Raising a lower bound a few operators at a time: 8 electrons in 7 orbitals of metaboric acid with its O1–B bond stretched to 1.70 Å

Metaboric acid (BHO₂, SMILES OB=O, with its heavy atoms numbered from the left), with its O1–B bond stretched from 1.30 to 1.70 Å. It lies in the xy plane. Bond lengths in Å: B–O3 1.20. We keep 8 electrons in 7 localized RHF/6-31G* orbitals, and freeze the other 14. Filled in the mean field: 1 = σ(B–O3), 2 = π(B–O3), 3 = pz(O1), 4 = σ(O1–B). Empty: 5 = σ*(O1–B), 6 = π*(B–O3), 7 = σ*(B–O3).

Let a_p and b_p remove an up and a down electron from orbital p, and E_pq = a_p†a_q + b_p†b_q. Then H = Σ h_pq E_pq + ½ Σ (pq|rs) (E_pq E_rs − δ_qr E_ps) is defined by these rounded integrals, with h_pq = h_qp and (pq|rs) = (qp|rs) = (rs|pq). Any others are set to zero. That can drop small repulsion integrals. With that and the rounding, this H is only a model of the active space. Energies are in millihartree.
h11 = −4404, h22 = −3323, h33 = −3254, h44 = −3748, h55 = −3000, h66 = −2818, h77 = −2529, h12 = −2, h14 = 38, h15 = −64, h16 = 5, h17 = 281, h24 = −12, h25 = 10, h26 = 144, h27 = −2, h45 = −209, h46 = 1, h47 = 13, h56 = 9, h57 = 162, h67 = −14
(11|11) = 890, (11|22) = 672, (11|33) = 215, (11|44) = 284, (11|55) = 338, (11|66) = 507, (11|77) = 670, (22|22) = 644, (22|33) = 199, (22|44) = 255, (22|55) = 294, (22|66) = 468, (22|77) = 544, (33|33) = 740, (33|44) = 602, (33|55) = 514, (33|66) = 275, (33|77) = 228, (44|44) = 717, (44|55) = 610, (44|66) = 361, (44|77) = 303, (55|55) = 581, (55|66) = 399, (55|77) = 348, (66|66) = 477, (66|77) = 464, (77|77) = 560
(12|12) = 103, (16|16) = 25, (17|17) = 134, (26|26) = 115, (27|27) = 36, (34|34) = 52, (35|35) = 22, (45|45) = 167, (46|46) = 19, (56|56) = 40, (67|67) = 44
(11|14) = −21, (11|15) = 48, (11|17) = −151, (11|26) = −103, (11|45) = −67, (11|47) = 23, (22|14) = −12, (22|15) = 24, (22|17) = −117, (22|25) = −12, (22|26) = −131, (22|45) = −52, (22|47) = 18, (33|17) = 17, (33|26) = 36, (33|45) = 174, (33|47) = −21, (33|56) = −18, (33|57) = 13, (44|17) = 29, (44|26) = 56, (44|45) = 115, (44|47) = −37, (44|56) = −18, (44|57) = 25, (55|17) = 34, (55|26) = 60, (55|45) = 45, (55|47) = −26, (55|57) = 21, (66|17) = −16, (66|45) = −67, (77|15) = 26, (77|17) = −83, (77|26) = −53, (77|45) = −66, (77|47) = 14
(12|16) = −17, (12|27) = −13, (12|46) = 13, (12|56) = −15, (12|67) = 53, (16|27) = 27, (16|56) = −13, (17|26) = 94, (25|56) = 13, (26|45) = −15, (27|56) = −13, (34|35) = 23, (46|56) = −25, (46|67) = 15, (56|67) = −21

E₀ is the lowest energy of this finite-basis H for 8 electrons with total spin 0. ⟨H⟩ is linear in the moments γ_pq = ⟨E_pq⟩ and Γ(pq|rs) = ⟨E_pq E_rs⟩ − δ_qr γ_ps, the spin-free one- and two-electron reduced density matrices (RDMs). As H is real, we can take the state to be real, with γ_pq = γ_qp and Γ(pq|rs) = Γ(rs|pq) = Γ(qp|sr). Minimizing ⟨H⟩ over all values of the moments that meet a chosen set of necessary conditions is a semidefinite program, and gives a lower bound (the variational 2-RDM method, or bootstrap).

Our operators are the excitations E_pq, the triplet excitations M_pq = √6 b_p†a_q, the singlet pairs S_pq = b_q a_p + b_p a_q, the triplet pairs T_pq = √6 a_q a_p, the hole pairs S† and T†, and c_p = √2 a_p and c†. The square roots only clear fractions. Averaging a state over all directions of its spin leaves γ and Γ unchanged, so we always do so, for trial states too. Then γ and Γ determine the averages of our operators' products. Normal ordering gives
⟨E_pq†E_rs⟩ = δ_pr γ_qs + Γ(qp|rs)
⟨M_pq†M_rs⟩ = 3δ_pr γ_qs − Γ(qp|rs) − 2Γ(qs|rp)
⟨S_pq†S_rs⟩ = Γ(pr|qs) + Γ(ps|qr)
For holes, add 2δ_pq w_rs + 2δ_rs w_pq − δ_ps w_rq − δ_rq w_ps to each Γ(pq|rs), where w = δ − γ.

The N-representability conditions that we impose are:
- Sum rules, two for the number of electrons and one for the total spin: Σ γ_pp = 8, Σ_r Γ(pq|rr) = 7γ_pq and Σ_r Γ(pr|rq) = −2γ_pq.
- Box bounds: 0 ≤ γ_pp ≤ 2, 0 ≤ Γ(pp|qq) ≤ 4, and any other γ is within ±1 and Γ within ±2.
- ⟨A†A⟩ ≥ 0 for each single operator A above.
- The square O†O has ⟨O†O⟩ ≥ 0 for every real combination O of the operators in a chosen basis, so that their moment matrix ⟨A†B⟩ is positive semidefinite. It has a block for each type of operator, and the constant 1 counts as type E. Complete blocks give the P (S, T), Q (S†, T†) and G (E, M) conditions.

This H is small enough to diagonalize, so we do that first. To make a trial state, we take the main kets of the exact lowest state, and optimize and round their amplitudes. This trial state, which we don't normalize, gives an upper bound. In its kets, pq creates the singlet pair a_p†b_q† + a_q†b_p†, and pp creates a_p†b_p†.
ψ = 200|11 22 33 44⟩ − 23|11 22 33 55⟩ − 22|11 33 44 66⟩ − 8|22 33 44 77⟩ − 5|15 22 33 44⟩ − 5|17 26 33 44⟩ + 4|11 26 33 44⟩ − 4|11 33 44 77⟩ − 3|11 22 44 55⟩ + 3|11 33 55 66⟩ + 3|12 33 44 67⟩ − 2|11 22 33 47⟩ + 2|11 22 33 57⟩ + 2|11 26 33 45⟩ + 2|17 33 44 66⟩ − 2|22 33 44 66⟩ + |15 26 33 44⟩ + |17 26 33 55⟩ + |22 33 44 57⟩ + |33 44 66 77⟩
Its energy is U ≈ −17921.749, and its correlation energy, counted from its first ket, is 53. The orbitals hold 1.99, 1.97, 2.00, 1.97, 0.03, 0.03 and 0.01 electrons. By the gap we mean U minus the lower bound, and by a gain or loss a rise or fall of the lower bound. We also solve with complete blocks beforehand, and use that bound and E₀ to judge our progress and decide when to stop.

We start with the operators that come nearest to annihilating ψ, those whose ⟨A†A⟩ in ψ is under 0.3 times its average over all states with this number and spin:
Block E: all but the constant, E11, E22, E33, E44, E51, E52, E53, E54, E61, E62, E63, E64, E71, E72, E73 and E74
Block M: all but M51, M52, M53, M54, M61, M62, M63, M64, M71, M72, M73 and M74
Block S: all but S11, S12, S13, S14, S22, S23, S24, S33, S34 and S44
Block S†: all but S55†, S56†, S57†, S66†, S67† and S77†
Block T: all but T12, T13, T14, T23, T24 and T34
Block T†: all but T56†, T57† and T67†
Block c: c5, c6, c7
Block c†: c1†, c2†, c3†, c4†
The bound is then −19597.

At each step we look for single operators or small groups that would rule out the current minimizer, and shortlist them, mainly by cheap estimates that use ψ. We try each candidate by solving again, and keep the one that raises the bound most per operator. Those that we show or work through are picked afterwards: the winner, and a sample that favours large gains and violations. Choices are made before rounding, and ties or very near ties are broken arbitrarily. Gains, losses and computed bounds follow from the rounded gaps, so a very small gain or loss shows as zero. Moments, matrix entries, weights and other diagnostics are each rounded from unrounded values, so they can disagree in the last digits, or show as zero when small. Numbers are computed in floating point unless they are called proved. Proved bounds are rounded outwards, and the windows between them come from the printed numbers, as do percentages. By the minimizer we mean the optimal moments, taken near their analytic centre if they aren't unique.

The dual solution is a certificate: it writes ⟨H⟩ as the bound plus nonnegative terms, such as weighted squares. A term's slack is its value in ψ, so the slacks add up to the gap and show where the bound, or ψ, falls short. In a tight certificate, an operator's square can therefore have a large weight only if the operator nearly annihilates ψ. A certificate's split into squares isn't unique, so squares that we quote in different places can come from different splits.

Step 1. The gap is 1675. We try 28 candidates, and show 8.
Slack in each block or other part of the certificate, leaving out any that rounds to zero: box bounds 1626, single operators 7, E 7, M 9, S 4, S† 13, T 4, T† 5.
Terms with most slack, taking at most one from each block: 188(2 + Γ(17|26)) has 352; 167(2 + Γ(45|45)) has 296; 134(2 + Γ(17|17)) has 258.
(a) The minimizer has Γ(17|17) = −2 (−0.08 in ψ; coefficient 134 in ⟨H⟩, counting every term with this moment) and Γ(16|27) = −2 (0.02 in ψ; coefficient 54 in ⟨H⟩). For A = M17, B = M26 and C = M71,
⟨A†A⟩ = 3γ77 − 2Γ(11|77) − Γ(17|71) = 0
⟨A†B⟩ = −2Γ(12|67) − Γ(17|62) = 0, ⟨B†B⟩ = 3γ66 − 2Γ(22|66) − Γ(26|62) = 0
⟨A†C⟩ = −3Γ(17|17) = 6, ⟨B†C⟩ = −2Γ(16|27) − Γ(17|26) = 6, ⟨C†C⟩ = 3γ11 − 2Γ(11|77) − Γ(17|71) = 6
So O = A + B − C has ⟨O†O⟩ = −18, against 5.4 in ψ.
Adding M71 would constrain Γ(17|26), Γ(17|17), Γ(16|27), γ15 and 2 more, whose box-bound terms have slack 352 + 258 + 109 + 19 + 6 = 744. It gains 499.
(b) The minimizer has Γ(17|17) = −2 (−0.08 in ψ; coefficient 134 in ⟨H⟩), Γ(17|26) = −2 (−0.13 in ψ; coefficient 188 in ⟨H⟩), γ11 = 2, γ66 = 0, γ77 = 0, Γ(17|62) = 0, Γ(17|71) = 0 and Γ(26|62) = 0. For O = E17 + E26 + E71,
⟨O†O⟩ = [γ77 + Γ(17|71)] + [γ66 + Γ(26|62)] + [γ11 + Γ(17|71)] + 2Γ(17|62) + 2Γ(17|17) + 2Γ(17|26) = 0.00 + 0.00 + 2.00 + 0.00 − 4.00 − 4.00 = −6.00, against 1.7 in ψ.
Adding E71 would constrain Γ(17|26), Γ(17|17), γ15 and γ16, whose box-bound terms have slack 352 + 258 + 19 + 2 = 631. It gains 647.
Gains from other candidates: E11, E33 and E62 → 758; M61 → 439; M62 → 394; S12 → 293; S67† → 276; S77† → 364.
We keep E71, which moves an electron from σ(B–O3) to σ*(B–O3). The new certificate has E71 in the square of E26 + 0.71 E17 + 0.58 E71 + 0.34 E75 + …, with weight 162, and its cross terms with E71 supply all of the coefficient 134 of Γ(17|17) in ⟨H⟩.

Step 2. The gap is 1028. We try 31 candidates, and show 15.
Slack by part: box bounds 907, E 89, M 9, S 2, S† 14, T 3, T† 4.
(a) The minimizer has Γ(26|45) = 2 (0.04 in ψ; coefficient −30 in ⟨H⟩), Γ(26|26) = −2 (−0.22 in ψ; coefficient 115 in ⟨H⟩), γ22 = 1.68, γ55 = 0.23, γ66 = 0.32, Γ(26|54) = 0.07, Γ(26|62) = 0.11 and Γ(45|54) = −0.17. For O = E45 − E62 − 0.8 E26,
⟨O†O⟩ = [γ55 + Γ(45|54)] + [γ22 + Γ(26|62)] + 0.64[γ66 + Γ(26|62)] − 2Γ(26|45) − 1.6Γ(26|54) + 1.6Γ(26|26) = 0.06 + 1.79 + 0.28 − 4.00 − 0.11 − 3.20 = −5.18, against 1.6 in ψ.
Adding E62 would constrain Γ(26|26) and Γ(26|45), whose box-bound terms have slack 205 + 59 = 264. It gains 322.
(b) The minimizer has Γ(45|45) = −2 (−0.23 in ψ; coefficient 167 in ⟨H⟩) and γ44 = 1.94. For O = E45 + 0.7 E54,
⟨O†O⟩ = [γ55 + Γ(45|54)] + 0.49[γ44 + Γ(45|54)] + 1.4Γ(45|45) = 0.06 + 0.87 − 2.80 = −1.87, against 0.68 in ψ.
Adding E54 would constrain Γ(45|45) and Γ(26|45), whose box-bound terms have slack 296 + 59 = 355. It gains 341.
(c) The minimizer has Γ(35|35) = −2 (−0.03 in ψ; coefficient 22 in ⟨H⟩), γ33 = 1.78, Γ(33|33) = 1.56, Γ(34|34) = 0.00, Γ(44|44) = 1.88 and Γ(55|55) = 0.08. For O = S55† + 0.9 S33† + 0.9 S44†,
⟨O†O⟩ = [4 − 4γ55 + 2Γ(55|55)] + 0.81[4 − 4γ33 + 2Γ(33|33)] + 0.81[4 − 4γ44 + 2Γ(44|44)] + 3.6Γ(35|35) + 3.6Γ(45|45) + 3.24Γ(34|34) = 3.24 + 0.00 + 0.00 − 7.20 − 7.20 + 0.00 = −11.16, against 3.1 in ψ.
Adding S55† would constrain Γ(45|45) and Γ(35|35), whose box-bound terms have slack 296 + 43 = 339. It gains 359.
Gains from other candidates: E22 and E54 → 376; E33 and E62 → 353; E72 → 182; M52 → 60; M54 → 299; M62 → 299; M64 → 83; M72 → 218; S22 → 261; S33 → 38; S66† → 297; S67† → 161.
We keep S55†, which puts a singlet pair into σ*(O1–B). To see why S44† and S55† go together, note that S44†|11 22 33 55⟩ = S55†|11 22 33 44⟩. These kets have amplitudes −23 and 200 in ψ, so they cancel in S44† + 0.12 S55†. Its square averages to 0.0011 in ψ, against 0.053 for S44† alone. The new certificate has S55† in the square of S44† + 0.25 S55† − 0.22 S15† + 0.13 S33† + …, with weight 169, and its cross terms with S55† supply all of the coefficient 167 of Γ(45|45) in ⟨H⟩.

Step 3. The gap is 669. We try 29 candidates.
Terms with most slack: 115(2 + Γ(26|26)) has 205; 54(2 + Γ(16|27)) has 109.
The off-diagonal moments that lower the minimizer's energy most, relative to ψ, are γ26 = −0.97 (0.03 in ψ; coefficient 288 in ⟨H⟩), Γ(26|44) = −2 (0.07 in ψ; coefficient 112 in ⟨H⟩), Γ(26|26) = −2 (−0.22 in ψ; coefficient 115 in ⟨H⟩) and Γ(17|26) = −0.92 (−0.13 in ψ; coefficient 188 in ⟨H⟩).
As a check, we then solve for each operator not yet in block E, with these gains: the constant → 21; E11 → 21; E22 → 20; E33 → 23; E44 → 23; E51 → 0; E52 → 10; E53 → 0; E54 → 66; E61 → 150; E62 → 324; E63 → 4; E64 → 46; E72 → 178; E73 → 0; E74 → 1.
And for each not yet in block M: M51 → 0; M52 → 34; M53 → 0; M54 → 7; M61 → 191; M62 → 305; M63 → 9; M64 → 70; M71 → 85; M72 → 216; M73 → 0; M74 → 1.
And for each not yet in block S: S11 → 42; S12 → 145; S13 → 0; S14 → 1; S22 → 257; S23 → 5; S24 → 11; S33 → 0; S34 → 0; S44 → 42.
And for each not yet in block T: T12 → 21; T13 → 0; T14 → 2; T23 → 5; T24 → 10; T34 → 0.
The best of these is also the best of our candidates. We keep E62, which moves an electron from π(B–O3) to π*(B–O3). The new certificate has E62 in the square of E17 + 0.9 E26 + 0.42 E62 + 0.24 E71 + …, with weight 153, and its cross terms with E62 supply all of the coefficient 115 of Γ(26|26) in ⟨H⟩.

Step 4. The gap is 345. We try 26 candidates.
Terms with most slack: 54(2 + Γ(16|27)) has 109; 36(2 + Γ(27|27)) has 71.
Off the diagonal, the energy is lowered most by Γ(16|27) = −2 (0.02 in ψ; coefficient 54 in ⟨H⟩), γ26 = −0.28 (0.03 in ψ; coefficient 288 in ⟨H⟩), Γ(26|44) = −0.64 (0.07 in ψ; coefficient 112 in ⟨H⟩) and Γ(27|27) = −2 (−0.04 in ψ; coefficient 36 in ⟨H⟩).
As a check, we then solve for each operator not yet in block E, with these gains: the constant → 9; E11 → 9; E22 → 8; E33 → 10; E44 → 10; E51 → 2; E52 → 2; E53 → 0; E54 → 10; E61 → 142; E63 → 0; E64 → 38; E72 → 166; E73 → 0; E74 → 1.
And for each not yet in block M: M51 → 2; M52 → 2; M53 → 1; M54 → 6; M61 → 106; M62 → 110; M63 → 0; M64 → 38; M71 → 86; M72 → 133; M73 → 0; M74 → 2.
And for each not yet in block S: S11 → 47; S12 → 97; S13 → 1; S14 → 2; S22 → 76; S23 → 0; S24 → 2; S33 → 0; S34 → 1; S44 → 43.
And for each not yet in block S†: S56† → 2; S57† → 3; S66† → 109; S67† → 113; S77† → 78.
The best of these is also the best of our candidates. We keep E72, which moves an electron from π(B–O3) to σ*(B–O3). The new certificate has E72 in the square of E16 + 0.67 E27 − 0.29 E42 + 0.25 E72 + …, with weight 108, and its cross terms with E72 supply all of the coefficient 54 of Γ(16|27) in ⟨H⟩.

In tables, O combines the new operators, and perhaps some already in the basis, so that its square has a negative average at the minimizer.

Step 5. The gap is 178.5. We try 25 candidates, and show 6.
Slack by part: box bounds 88, E 55, M 7, S 2, S† 21, T 1, T† 5.
Terms with most slack: 25(2 + Γ(16|16)) has 50; 19(2 + Γ(46|46)) has 38; the square of E17 + 0.72 E26 + 0.34 E62 + 0.24 E71 + … with weight 214 has 28.
Off the diagonal, the energy is lowered most by Γ(33|45) = −0.19 (0.00 in ψ; coefficient 348 in ⟨H⟩), γ17 = −0.11 (0.00 in ψ; coefficient 562 in ⟨H⟩) and γ26 = −0.16 (0.03 in ψ; coefficient 288 in ⟨H⟩).
The minimizer has Γ(15|22) = −0.46 (−0.10 in ψ; coefficient 48 in ⟨H⟩), Γ(15|51) = −0.133 (−0.03 in ψ; coefficient 0 in ⟨H⟩), γ22 = 1.83, γ55 = 0.166, γ77 = 0.09, Γ(15|74) = 0.000, Γ(22|22) = 1.68, Γ(22|47) = −0.22 and Γ(47|74) = −0.07. For O = E15 + 0.6 E47 + 0.2 E22,
⟨O†O⟩ = [γ55 + Γ(15|51)] + 0.36[γ77 + Γ(47|74)] + 0.04[γ22 + Γ(22|22)] + 1.2Γ(15|74) + 0.4Γ(15|22) + 0.24Γ(22|47) = 0.033 + 0.007 + 0.140 + 0.000 − 0.184 − 0.053 = −0.057, against 0.11 in ψ.
Adding E22 gains 5.5.
Other candidates:
add | O | ⟨O†O⟩ | in ψ | gain
E64 | E46 + 0.7 E64 | −1.9 | 1.0 | 35.5
M61 | M16 − 0.7 M61 | −5.7 | 2.8 | 49.8
S11 | S66 + 0.6 S11 | −3.3 | 1.4 | 50.7
S44 | S66 + 0.6 S44 | −3.3 | 1.5 | 42.7
S66† | S11† + 0.7 S66† | −4.0 | 1.9 | 108.1
We keep S66†, which puts a singlet pair into π*(B–O3). Note that S22†|11 33 44 66⟩ = S66†|11 22 33 44⟩. These kets have amplitudes −22 and 200 in ψ, so they cancel in S22† + 0.11 S66†. Its square averages to 0.0024 in ψ, against 0.050 for S22† alone. The new certificate has S66† in the square of S22† − 0.63 S26† + 0.49 S11† + 0.15 S66† + …, with weight 84, and its cross terms with S66† supply all of the coefficient 25 of Γ(16|16) in ⟨H⟩.

If a square averages to −v at the minimizer, forcing it up to zero should raise the bound by about kv²/2, where k is its stiffness. A new operator often gains more than that, since it allows other squares too. One extra solve gives the stiffness of every square: 1/k = gᵀ(∇²Φ)⁻¹g, where g is the gradient of that average with respect to the independent moments, and Φ = −μ Σ log det is the interior-point solver's barrier, summed over the blocks and scalar inequalities, at the central path's point with μ = gap/200. These estimates can be a poor guide, so we leave them out at steps where box bounds account for much of the gap, and out of a step's table, or its set of worked examples, if that has an estimate far above the gap.

Step 6. The gap is 70.4. We try 27 candidates, and show 9.
Slack by part: E 41, M 3, S 3, S† 17, T 1, T† 5.
Terms with most slack: the square of E17 + 0.45 E26 + 0.22 E62 + 0.21 E71 + … with weight 302 has 21; the square of S44† + 0.26 S55† − 0.25 S15† − 0.16 S45† + … with weight 148 has 11.
The minimizer has Γ(26|26) = −0.35 (−0.22 in ψ; coefficient 115 in ⟨H⟩), Γ(27|27) = −0.15 (−0.04 in ψ; coefficient 36 in ⟨H⟩), Γ(67|67) = −0.014 (0.005 in ψ; coefficient 44 in ⟨H⟩), Γ(22|22) = 1.82, Γ(66|66) = 0.072 and Γ(77|77) = 0.028. For O = S66 + 0.9 S77 + 0.3 S22,
⟨O†O⟩ = 2Γ(66|66) + 1.62Γ(77|77) + 0.18Γ(22|22) + 3.6Γ(67|67) + 1.2Γ(26|26) + 1.08Γ(27|27) = 0.144 + 0.045 + 0.328 − 0.050 − 0.420 − 0.162 = −0.115, against 0.13 in ψ.
Adding S22 would give the enlarged matrix the lowest eigenvalue −0.11, whose eigenvector's square has stiffness 130, which suggests a gain of 0.8. It gains 2.2.
Other candidates:
add | lowest eigenvector of the enlarged matrix | eigenvalue −v | eigenvector's square in ψ | k | kv²/2 | gain
E11, E22, E33, E44 | 0.5 E55 + 0.4 E33 − 0.4 E22 − 0.3 E11 + … | −0.22 | 0.012 | 320 | 7.7 | 39.9
M53 | M13 − 0.1 M53 + 0.1 M43 + 0.07 M23 + … | −0.073 | 0.083 | 190 | 0.5 | 0.3
M62 | 0.6 M17 + 0.4 M26 + 0.3 M25 − 0.2 M62 + … | −0.18 | 0.20 | 36 | 0.6 | 3.1
M62, M71 | 0.7 M17 + 0.6 M26 − 0.2 M62 − 0.2 M71 + … | −0.37 | 0.31 | 27 | 1.8 | 8.3
S11 | 0.8 S77 + 0.3 S17 + 0.3 S15 + 0.2 S11 + … | −0.050 | 0.085 | 180 | 0.2 | 1.0
S67† | 0.9 S12† + 0.3 S67† − 0.2 S16† − 0.1 S17† + … | −0.14 | 0.10 | 330 | 3.2 | 9.7
S77† | 0.8 S11† + 0.4 S22† − 0.3 S17† + 0.2 S77† + … | −0.12 | 0.080 | 550 | 4.0 | 9.5
T57† | 0.9 T17† − 0.3 T45† − 0.3 T15† − 0.1 T57† + … | −0.11 | 0.083 | 290 | 1.8 | 6.8
We keep E11, E22, E33 and E44. Note that E11|11 22 33 44⟩ = E33|11 22 33 44⟩. So this ket of ψ is annihilated by E11 − E33. Its square averages to 0.014 in ψ, against 4.0 for E11 alone. The new certificate has E33 in the square of E11 + 0.88 E77 − 0.75 E55 − 0.73 E33 − 0.49 E45 + …, with weight 116, and its cross terms with E33 supply 83 of the coefficient 348 of Γ(33|45) in ⟨H⟩.

Step 7. The gap is 30.5. We try 25 candidates, and show 9.
Slack by part: E 20.5, M 3.2, S 1.0, S† 5.1, T 0.3, T† 0.4.
Off the diagonal, the energy is lowered most by Γ(33|45) = −0.05 (0.00 in ψ; coefficient 348 in ⟨H⟩), Γ(17|17) = −0.20 (−0.08 in ψ; coefficient 134 in ⟨H⟩) and Γ(45|45) = −0.29 (−0.23 in ψ; coefficient 167 in ⟨H⟩).
The minimizer has Γ(17|17) = −0.20 (−0.08 in ψ; coefficient 134 in ⟨H⟩), Γ(11|11) = 1.962 (1.984 in ψ), γ11 = 1.981, γ77 = 0.02 and Γ(77|77) = 0.00. For O = S11† + 0.1 S77†,
⟨O†O⟩ = [4 − 4γ11 + 2Γ(11|11)] + 0.01[4 − 4γ77 + 2Γ(77|77)] + 0.4Γ(17|17) = 0.000 + 0.039 − 0.080 = −0.041, against 0.015 in ψ.
Adding S77† would give eigenvalue −0.051 and stiffness 1600, so we expect 2.1. It gains 5.5.
Other candidates:
add | eigenvector | −v | in ψ | k | kv²/2 | gain
E54 | 0.7 E45 − 0.6 E26 + 0.2 E17 + 0.2 E54 + … | −0.064 | 0.026 | 520 | 1.1 | 5.3
E61 | 0.9 E27 + 0.2 E25 + 0.2 E16 + 0.09 E61 + … | −0.014 | 0.021 | 57 | <0.1 | 1.3
M62 | 0.7 M17 + 0.6 M26 + 0.2 M25 − 0.2 M62 + … | −0.11 | 0.044 | 7.5 | <0.1 | 5.2
M62, M71 | 0.7 M17 + 0.6 M26 − 0.1 M62 − 0.1 M71 + … | −0.20 | 0.073 | 12 | 0.2 | 10.1
M71 | 0.9 M17 + 0.4 M26 − 0.1 M71 + 0.1 M22 + … | −0.083 | 0.061 | 450 | 1.6 | 4.7
M72 | 0.8 M16 + 0.4 M27 − 0.3 M25 − 0.1 M72 + … | −0.064 | 0.034 | 280 | 0.6 | 2.7
S11 | S77 + 0.2 S66 + 0.1 S11 + 0.08 S15 + … | −0.035 | 0.020 | 1400 | 0.9 | 1.8
S67† | S12† + 0.2 S24† + 0.2 S67† − 0.07 S46† + … | −0.057 | 0.027 | 370 | 0.6 | 5.6
We keep S67†, which puts a singlet pair into π*(B–O3) and σ*(B–O3). Note that S12†|12 33 44 67⟩ = −2 S67†|11 22 33 44⟩ and S12†|17 26 33 44⟩ = S67†|11 22 33 44⟩. In ψ, |12 33 44 67⟩, |17 26 33 44⟩ and |11 22 33 44⟩ have amplitudes 3, −5 and 200, so they cancel in S12† + 0.055 S67†. Its square averages to 0.00031 in ψ, against 0.0062 for S12† alone. The new certificate has S67† in the square of S12† − 0.11 S16† + 0.07 S67† − 0.05 S27† + …, with weight 253, and its cross terms with S67† supply 36 of the coefficient 54 of Γ(16|27) in ⟨H⟩.

Step 8. The gap is 24.94. We try 25 candidates, and show 9.
Terms with most slack: the square of E17 + 0.68 E45 + 0.55 E14 − 0.31 E22 + … with weight 149 has 5; the square of S44† − 0.17 S15† + 0.16 S55† + 0.16 S45† + … with weight 237 has 2.5.
(a) The minimizer has Γ(27|27) = −0.165 (−0.04 in ψ; coefficient 36 in ⟨H⟩), Γ(22|22) = 1.94 and Γ(77|77) = 0.005. For O = S77 + 0.1 S22,
⟨O†O⟩ = 2Γ(77|77) + 0.02Γ(22|22) + 0.4Γ(27|27) = 0.0100 + 0.0388 − 0.0660 = −0.0172, against 0.032 in ψ.
Adding S22 would give eigenvalue −0.089 and stiffness 310, so we expect 1.2. It gains 2.92.
(b) The minimizer has Γ(26|45) = 0.21 (0.04 in ψ; coefficient −30 in ⟨H⟩). For A = E45, B = E26, C = E54 and D = E62,
⟨A†A⟩ = γ55 + Γ(45|54) = 0.042
⟨A†B⟩ = Γ(26|54) = −0.021, ⟨B†B⟩ = γ66 + Γ(26|62) = 0.05
⟨A†C⟩ = Γ(45|45) = −0.30, ⟨B†C⟩ = Γ(26|45) = 0.21, ⟨C†C⟩ = γ44 + Γ(45|54) = 1.95
⟨A†D⟩ = Γ(26|45) = 0.21, ⟨B†D⟩ = Γ(26|26) = −0.27, ⟨C†D⟩ = Γ(26|54) = −0.02, ⟨D†D⟩ = γ22 + Γ(26|62) = 1.96
So O = A − 0.8B + 0.2C − 0.2D has ⟨O†O⟩ = −0.092, against 0.034 in ψ.
Adding E54 would give eigenvalue −0.065 and stiffness 390, so we expect 0.82. It gains 5.84.
(c) The minimizer has Γ(17|17) = −0.20 (−0.08 in ψ; coefficient 134 in ⟨H⟩), Γ(11|11) = 1.969 (1.984 in ψ), γ11 = 1.984 and γ77 = 0.02. For O = S11† + 0.1 S77†,
⟨O†O⟩ = [4 − 4γ11 + 2Γ(11|11)] + 0.01[4 − 4γ77 + 2Γ(77|77)] + 0.4Γ(17|17) = 0.002 + 0.039 − 0.080 = −0.039, against 0.015 in ψ.
Adding S77† would give eigenvalue −0.066 and stiffness 1300, so we expect 2.8. It gains 7.76.
Gains from other candidates: E52 → 0.53; M62 → 0.87; M64 → 0.21; M71 → 3.96; M74 → 0.43; T57† → 0.87.
We keep S77†, which puts a singlet pair into σ*(B–O3). Note that S11†|22 33 44 77⟩ = S77†|11 22 33 44⟩. These kets have amplitudes −8 and 200 in ψ, so they cancel in S11† + 0.04 S77†. Its square averages to 0.00068 in ψ, against 0.0069 for S11† alone. The new certificate has S77† in the square of S11† + 0.46 S22† − 0.16 S26† + 0.08 S77† + …, with weight 182, and its cross terms with S77† supply 60 of the coefficient 134 of Γ(17|17) in ⟨H⟩.

Step 9. The gap is 17.18. We try 24 candidates, and show 9.
Off the diagonal, the energy is lowered most by Γ(33|45) = −0.031 (0.001 in ψ; coefficient 348 in ⟨H⟩), Γ(45|45) = −0.29 (−0.23 in ψ; coefficient 167 in ⟨H⟩), Γ(17|17) = −0.12 (−0.08 in ψ; coefficient 134 in ⟨H⟩) and Γ(26|45) = 0.22 (0.04 in ψ; coefficient −30 in ⟨H⟩).
add | eigenvector | −v | in ψ | k | kv²/2 | gain
E54 | 0.7 E45 − 0.6 E26 + 0.2 E54 + 0.2 E57 + … | −0.062 | 0.026 | 270 | 0.52 | 5.17
E64 | 0.8 E67 + 0.3 E21 + 0.3 E46 + 0.04 E64 + … | −0.0031 | 0.0060 | 280 | <0.01 | 0.35
M54 | 0.8 M45 − 0.3 M57 + 0.2 M66 − 0.1 M54 + … | −0.057 | 0.020 | 0.68 | <0.01 | 1.83
M64 | 0.7 M67 + 0.6 M25 − 0.2 M16 + 0.07 M64 + … | −0.023 | 0.029 | 4.5 | <0.01 | 0.29
M72 | 0.7 M16 − 0.7 M25 + 0.1 M12 − 0.09 M72 + … | −0.024 | 0.025 | 160 | 0.05 | 0.13
S22 | 0.7 S66 − 0.6 S57 + 0.4 S77 + 0.1 S22 + … | −0.055 | 0.020 | 180 | 0.27 | 0.95
S57† | 0.9 S22† + 0.2 S45† + 0.2 S17† − 0.1 S57† + … | −0.043 | 0.044 | 17 | 0.02 | 0.27
T24 | 0.9 T27 + 0.3 T16 + 0.3 T56 + 0.05 T24 + … | −0.0072 | 0.011 | 55 | <0.01 | 0.09
T56† | 0.9 T16† + 0.4 T27† − 0.2 T24† − 0.04 T56† + … | −0.0048 | 0.0055 | 320 | <0.01 | 0.06
We keep E54, which moves an electron from σ(O1–B) to σ*(O1–B).

Step 10. The gap is 12.01. We try 25 candidates, and show 7.
Terms with most slack: the square of E14 − 0.59 E17 + 0.55 E77 + 0.54 E11 + … with weight 84 has 1.5; the square of S44† + 0.94 S11† + 0.82 S22† − 0.31 S26† + … with weight 71 has 1.1.
(a) The minimizer has γ22 = 1.956 (1.969 in ψ) and Γ(15|22) = −0.20 (−0.10 in ψ; coefficient 48 in ⟨H⟩). For A = M12, B = M27, C = M76 and D = M52,
⟨A†A⟩ = 3γ22 − 2Γ(11|22) − Γ(12|21) = 0.021
⟨A†B⟩ = −3Γ(12|72) = 0.000, ⟨B†B⟩ = 3γ77 − 2Γ(22|77) − Γ(27|72) = 0.033
⟨A†C⟩ = −Γ(12|67) − 2Γ(17|62) = −0.031, ⟨B†C⟩ = −3Γ(27|67) = 0.003, ⟨C†C⟩ = 3γ66 − 2Γ(66|77) − Γ(67|76) = 0.10
⟨A†D⟩ = −Γ(12|25) − 2Γ(15|22) = 0.296, ⟨B†D⟩ = −3Γ(25|27) = −0.30, ⟨C†D⟩ = −Γ(25|76) − 2Γ(26|75) = 0.00, ⟨D†D⟩ = 3γ22 − 2Γ(22|55) − Γ(25|52) = 5.80
So O = A − 0.5B + 0.3C − 0.08D has ⟨O†O⟩ = −0.015, against 0.028 in ψ.
Adding M52 would give eigenvalue −0.018 and stiffness 190, so we expect 0.03. It gains 0.60.
(b) The minimizer has Γ(25|27) = 0.100 (0.00 in ψ; coefficient 0 in ⟨H⟩), Γ(26|26) = −0.255 (−0.22 in ψ; coefficient 115 in ⟨H⟩), Γ(22|22) = 1.95, Γ(55|77) = 0.010, Γ(56|76) = 0.002, Γ(57|75) = −0.003 and Γ(66|66) = 0.035. For O = S57 − 0.9 S66 − 0.2 S22,
⟨O†O⟩ = [Γ(55|77) + Γ(57|75)] + 1.62Γ(66|66) + 0.08Γ(22|22) − 3.6Γ(56|76) − 0.8Γ(25|27) + 0.72Γ(26|26) = 0.007 + 0.057 + 0.156 − 0.007 − 0.080 − 0.184 = −0.051, against 0.042 in ψ.
Adding S22 would give eigenvalue −0.045 and stiffness 270, so we expect 0.27. It gains 0.99.
Gains from other candidates: M72 → 0.06; S44 → 0.60; S57† → 0.42; T14 → 0.65; T57† → 1.29.
We keep T57†, which puts a triplet pair into σ*(O1–B) and σ*(B–O3). The new certificate has T57† in the square of T17† − 0.46 T45† − 0.17 T15† − 0.05 T57† + …, with weight 130, and its cross terms with T57† supply 19 of the coefficient 26 of γ47 in ⟨H⟩.

Step 11. The gap is 10.72. We try 25 candidates, and show 9.
Slack by part: E 4.2, M 1.7, S 0.9, S† 2.3, T 0.5, T† 1.1.
(a) The minimizer has Γ(25|27) = 0.11 (0.00 in ψ; coefficient 0 in ⟨H⟩) and Γ(22|22) = 1.949 (1.963 in ψ). For A = S22†, B = S57†, C = S66† and D = S77†,
⟨A†A⟩ = 4 − 4γ22 + 2Γ(22|22) = 0.075
⟨A†B⟩ = 2Γ(25|27) = 0.223, ⟨B†B⟩ = 2 − γ55 − γ77 + Γ(55|77) + Γ(57|75) = 1.96
⟨A†C⟩ = 2Γ(26|26) = −0.503, ⟨B†C⟩ = 2Γ(56|76) = 0.01, ⟨C†C⟩ = 4 − 4γ66 + 2Γ(66|66) = 3.90
⟨A†D⟩ = 2Γ(27|27) = −0.18, ⟨B†D⟩ = −2γ57 + 2Γ(57|77) = 0.02, ⟨C†D⟩ = 2Γ(67|67) = 0.00, ⟨D†D⟩ = 4 − 4γ77 + 2Γ(77|77) = 3.95
So O = A − 0.1B + 0.1C + 0.04D has ⟨O†O⟩ = −0.020, against 0.023 in ψ.
Adding S57† would give eigenvalue −0.032 and stiffness 150, so we expect 0.08. It gains 0.47.
(b) The minimizer has Γ(25|27) = 0.111 (0.00 in ψ; coefficient 0 in ⟨H⟩), Γ(22|22) = 1.95, Γ(26|26) = −0.251, Γ(55|77) = 0.008, Γ(56|76) = 0.003, Γ(57|75) = 0.001 and Γ(66|66) = 0.037. For O = S57 − 0.8 S66 − 0.2 S22,
⟨O†O⟩ = [Γ(55|77) + Γ(57|75)] + 1.28Γ(66|66) + 0.08Γ(22|22) − 3.2Γ(56|76) − 0.8Γ(25|27) + 0.64Γ(26|26) = 0.009 + 0.047 + 0.156 − 0.010 − 0.089 − 0.161 = −0.048, against 0.051 in ψ.
Adding S22 would give eigenvalue −0.048 and stiffness 250, so we expect 0.29. It gains 1.07.
Gains from other candidates: M54 → 0.51; M71 → 0.59; S11 → 0.46; S44 → 0.62; T24 → 0.09; T56† → 0.30; T67† → 0.10.
We keep S22, which takes a singlet pair from π(B–O3).

Step 12. The gap is 9.65. We try 25 candidates, and show 6.
Off the diagonal, the energy is lowered most by Γ(17|17) = −0.112 (−0.078 in ψ; coefficient 134 in ⟨H⟩), Γ(17|22) = 0.014 (−0.003 in ψ; coefficient −234 in ⟨H⟩) and Γ(15|22) = −0.17 (−0.10 in ψ; coefficient 48 in ⟨H⟩).
add | eigenvector | −v | in ψ | k | kv²/2 | gain
M51 | 0.6 M55 − 0.6 M11 − 0.2 M22 + 0.05 M51 + … | −0.014 | 0.0085 | 23 | <0.01 | 0.66
M54 | 0.7 M45 + 0.5 M17 + 0.2 M66 − 0.1 M54 + … | −0.031 | 0.0089 | 6.0 | <0.01 | 0.50
M62 | 0.6 M26 − 0.4 M55 + 0.4 M44 − 0.09 M62 + … | −0.016 | 0.0077 | 7.0 | <0.01 | 0.23
S44 | 0.7 S55 + 0.5 S66 + 0.3 S26 + 0.1 S44 + … | −0.029 | 0.0035 | 1100 | 0.46 | 0.59
S56† | 0.8 S16† − 0.5 S44† + 0.2 S15† − 0.05 S56† + … | −0.0046 | 0.0089 | 90 | <0.01 | 0.12
S57† | 0.7 S44† − 0.6 S14† + 0.3 S45† − 0.07 S57† + … | −0.0077 | 0.0071 | 1600 | 0.05 | 0.30
We keep M51, which moves an electron from σ(B–O3) to σ*(O1–B) and flips its spin.

Step 13. The gap is 8.99. We try 24 candidates, and show 7.
Terms with most slack: the square of M11 + 0.59 M77 + 0.52 M22 + 0.2 M67 + … with weight 86 has 0.9; the square of S44† + 0.3 S11† + 0.26 S45† + 0.2 S22† + … with weight 149 has 0.9; the square of E17 − 0.83 E77 − 0.8 E11 + 0.78 E55 + … with weight 93 has 0.9.
(a) The minimizer has Γ(45|45) = −0.245 (−0.226 in ψ; coefficient 167 in ⟨H⟩) and Γ(15|47) = −0.04 (0.00 in ψ; coefficient 0 in ⟨H⟩). For A = M45, B = M17 and C = M54,
⟨A†A⟩ = 3γ55 − 2Γ(44|55) − Γ(45|54) = 0.088
⟨A†B⟩ = −2Γ(14|57) − Γ(17|54) = −0.007, ⟨B†B⟩ = 3γ77 − 2Γ(11|77) − Γ(17|71) = 0.017
⟨A†C⟩ = −3Γ(45|45) = 0.735, ⟨B†C⟩ = −2Γ(15|47) − Γ(17|45) = 0.08, ⟨C†C⟩ = 3γ44 − 2Γ(44|55) − Γ(45|54) = 5.89
So O = A + 0.6B − 0.13C has ⟨O†O⟩ = −0.018, against 0.0063 in ψ.
Adding M54 would give eigenvalue −0.030 and stiffness 8.2, so we expect less than 0.01. It gains 0.38.
(b) The minimizer has Γ(46|46) = −0.054 (0.00 in ψ; coefficient 19 in ⟨H⟩), Γ(56|56) = −0.007 (0.000 in ψ; coefficient 40 in ⟨H⟩), Γ(45|45) = −0.245 (−0.226 in ψ; coefficient 167 in ⟨H⟩), Γ(22|22) = 1.95, Γ(24|24) = 0.01, Γ(25|25) = 0.006, Γ(26|26) = −0.25, Γ(44|44) = 1.97, Γ(55|55) = 0.026 and Γ(66|66) = 0.037. For O = S55 + 0.7 S66 + 0.14 S44 + 0.1 S22,
⟨O†O⟩ = 2Γ(55|55) + 0.98Γ(66|66) + 0.0392Γ(44|44) + 0.02Γ(22|22) + 2.8Γ(56|56) + 0.56Γ(45|45) + 0.4Γ(25|25) + 0.392Γ(46|46) + 0.28Γ(26|26) + 0.056Γ(24|24) = 0.204 (diagonal) − 0.245 (cross terms) = −0.041, against 0.0064 in ψ.
Adding S44 would give eigenvalue −0.031 and stiffness 1100, so we expect 0.53. It gains 0.81.
Gains from other candidates: E52 → 0.15; E61 → 0.06; M74 → 0.35; S57† → 0.34; T67† → 0.12.
We keep S44, which takes a singlet pair from σ(O1–B).

Step 14. The gap is 8.18. We try 24 candidates, and show 10.
add | eigenvector | −v | in ψ | k | kv²/2 | gain
E64 | 0.6 E67 + 0.3 E27 + 0.3 E15 + 0.04 E64 + … | −0.0032 | 0.0067 | 2400 | 0.01 | 0.22
E74 | 0.5 E15 − 0.5 E45 − 0.4 E25 + 0.05 E74 + … | −0.0042 | 0.0066 | 2700 | 0.02 | 0.57
M54 | 0.7 M45 − 0.4 M27 + 0.3 M17 − 0.1 M54 + … | −0.030 | 0.0083 | 6.7 | <0.01 | 0.41
M62 | 0.7 M26 − 0.4 M15 + 0.4 M44 − 0.1 M62 + … | −0.024 | 0.013 | 160 | 0.05 | 0.25
M71 | 0.9 M17 − 0.2 M14 + 0.2 M45 − 0.05 M71 + … | −0.0070 | 0.0075 | 2600 | 0.06 | 0.15
M74 | 0.7 M44 − 0.3 M11 − 0.3 M47 − 0.03 M74 + … | −0.0054 | 0.011 | 3600 | 0.05 | 0.23
S11 | 0.9 S77 + 0.4 S66 + 0.1 S56 + 0.06 S11 + … | −0.010 | 0.0021 | 6300 | 0.32 | 0.47
T12 | 0.6 T17 + 0.5 T27 + 0.4 T26 − 0.022 T12 + … | −0.0013 | 0.0034 | 8000 | 0.01 | 0.02
T14 | 0.8 T17 + 0.4 T27 − 0.3 T45 + 0.03 T14 + … | −0.0015 | 0.0049 | 10000 | 0.01 | 0.03
T56† | 0.8 T16† − 0.3 T12† − 0.3 T26† − 0.04 T56† + … | −0.0065 | 0.0082 | 3100 | 0.07 | 0.18
We keep E74, which moves an electron from σ(O1–B) to σ*(B–O3).

Step 15. The gap is 7.61. We try 25 candidates, and show 7.
Slack by part: E 2.9, M 1.9, S 0.7, S† 1.5, T 0.2, T† 0.4.
add | eigenvector | −v | in ψ | k | kv²/2 | gain
E51 | 0.4 E11 − 0.4 E44 + 0.4 E77 − 0.04 E51 + … | −0.0026 | 0.0029 | 21000 | 0.07 | 0.53
M54, M62, M71 | 0.7 M26 + 0.5 M17 − 0.3 M45 − 0.3 M15 + … | −0.034 | 0.011 | 0.27 | <0.01 | 1.40
M62 | 0.7 M26 − 0.4 M15 + 0.4 M44 − 0.1 M62 + … | −0.022 | 0.012 | 210 | 0.05 | 0.25
M71 | 0.8 M17 − 0.3 M66 + 0.2 M44 − 0.05 M71 + … | −0.0055 | 0.0059 | 4200 | 0.06 | 0.14
S11 | 0.9 S77 + 0.4 S66 − 0.09 S47 + 0.05 S11 + … | −0.010 | 0.0021 | 6700 | 0.34 | 0.43
S24 | 0.7 S27 − 0.4 S57 − 0.3 S55 + 0.03 S24 + … | −0.0018 | 0.0043 | 2500 | <0.01 | 0.05
T24 | 0.8 T27 + 0.3 T16 + 0.3 T17 + 0.023 T24 + … | −0.0023 | 0.0059 | 3600 | 0.01 | 0.04
We keep E51, which moves an electron from σ(B–O3) to σ*(O1–B).

With 18 operators added, the bound is −17928.83 and the gap is 7.08. We stop here to keep the program small.

To judge what completing one block would gain, we can add up kv²/2 over the negative eigenvectors that it would have at the last minimizer:
block | lowest eigenvalue | Σ kv²/2 | gain
E | −0.0047 | 0.04 | 0.47
M | −0.029 | 0.03 | 2.20
S | −0.010 | 0.09 | 0.67
S† | −0.0070 | 0.02 | 0.25
T | −0.0024 | <0.01 | 0.04
T† | −0.0039 | 0.01 | 0.14
Completing every block, which gives all of P, Q and G, would leave a gap of 3.99. Adding the T1 and T2 conditions as well, ⟨O†O + OO†⟩ ≥ 0 for every cubic O, would leave 1.029.

To see which of the first 14 choices still matter, we take each out of the final basis in turn:
operators | gain when added | loss if removed now
E71 | 647 | 10.34
S55† | 359 | 45.6
E62 | 324 | 32.7
E72 | 166 | 0.46
S66† | 108.1 | 52.7
E11, E22, E33, E44 | 39.9 | 18.40
S67† | 5.6 | 7.95
S77† | 7.76 | 5.30
E54 | 5.17 | 5.48
T57† | 1.29 | 0.14
S22 | 1.07 | 0.89
M51 | 0.66 | 1.01
S44 | 0.81 | 0.78
E74 | 0.57 | 0.78

A cheaper search takes the candidate with the highest score per operator at each step, without trying the others. Let −v be the lowest eigenvalue that the candidate's block would have at the minimizer, and s the average in ψ of that eigenvector's square. To offset the factors √6, we divide the violations in blocks M, T and T† by 3 before comparing them. From the same start, each score picks up to 13 operators, and stops sooner if it finds no candidate that fits. These are its picks, and the gap after each:
By the violation v: S66† → 1347; S55† → 924; S77† → 575; S67† → 364; E62 → 63.9; S44 → 55.5; E11 → 46.1; E33 → 39.0; E54 → 35.7; E71 → 22.97; S22 → 21.79; E44 → 14.52; E22 → 10.94.
By the relative violation v/(v + s): the constant → 1531; E62 → 929; S55† → 588; E53 → 588; E22 → 567; S77† → 250.7; S66† → 157.8; S44 → 154.0; S22 → 153.4; S67† → 35.9; E44 → 33.0; E11 → 25.31; E71 → 15.08.
By their product v²/(v + s): S66† → 1347; S55† → 924; S77† → 575; S67† → 364; E62 → 63.9; S44 → 55.5; E11 → 46.1; E33 → 39.0; E54 → 35.7; E71 → 22.97; S22 → 21.79; E44 → 14.52; E22 → 10.94.
The search above left 10.72 after 13 operators.

The sum-of-squares certificate for the conditions that we chose, rounded to rational numbers and verified in exact arithmetic, proves E₀ ≥ −17928.84. These are some of its main squares:
weight | operator | slack
541 | E17 + 0.28 E26 + 0.12 E55 − 0.11 E11 + … | 0.6
321 | E45 − 0.24 E77 − 0.22 E11 + 0.22 E55 + … | 0.2
125 | S44† + 0.17 S45† + 0.12 S55† − 0.1 S14† + … | 0.4
111 | E26 + 0.43 E44 − 0.39 E11 + 0.39 E55 + … | 0.2
93 | E77 + 0.9 E11 − 0.62 E44 − 0.56 E33 + … | 0.6
79 | S22† − 0.49 S26† − 0.14 S17† + 0.11 S66† + … | 0.2
Since E17 takes an electron from the nearly empty σ*(B–O3), it nearly annihilates ψ, and its square averages to only 0.012 there.

With the trial state, we have proved −17928.84 ≤ E₀ ≤ −17921.74, a window of 7.10, or 13% of ψ's correlation energy. Our earlier diagonalization gave E₀ ≈ −17922.73, so the lower bound is off by 6.11 and the upper by 0.99.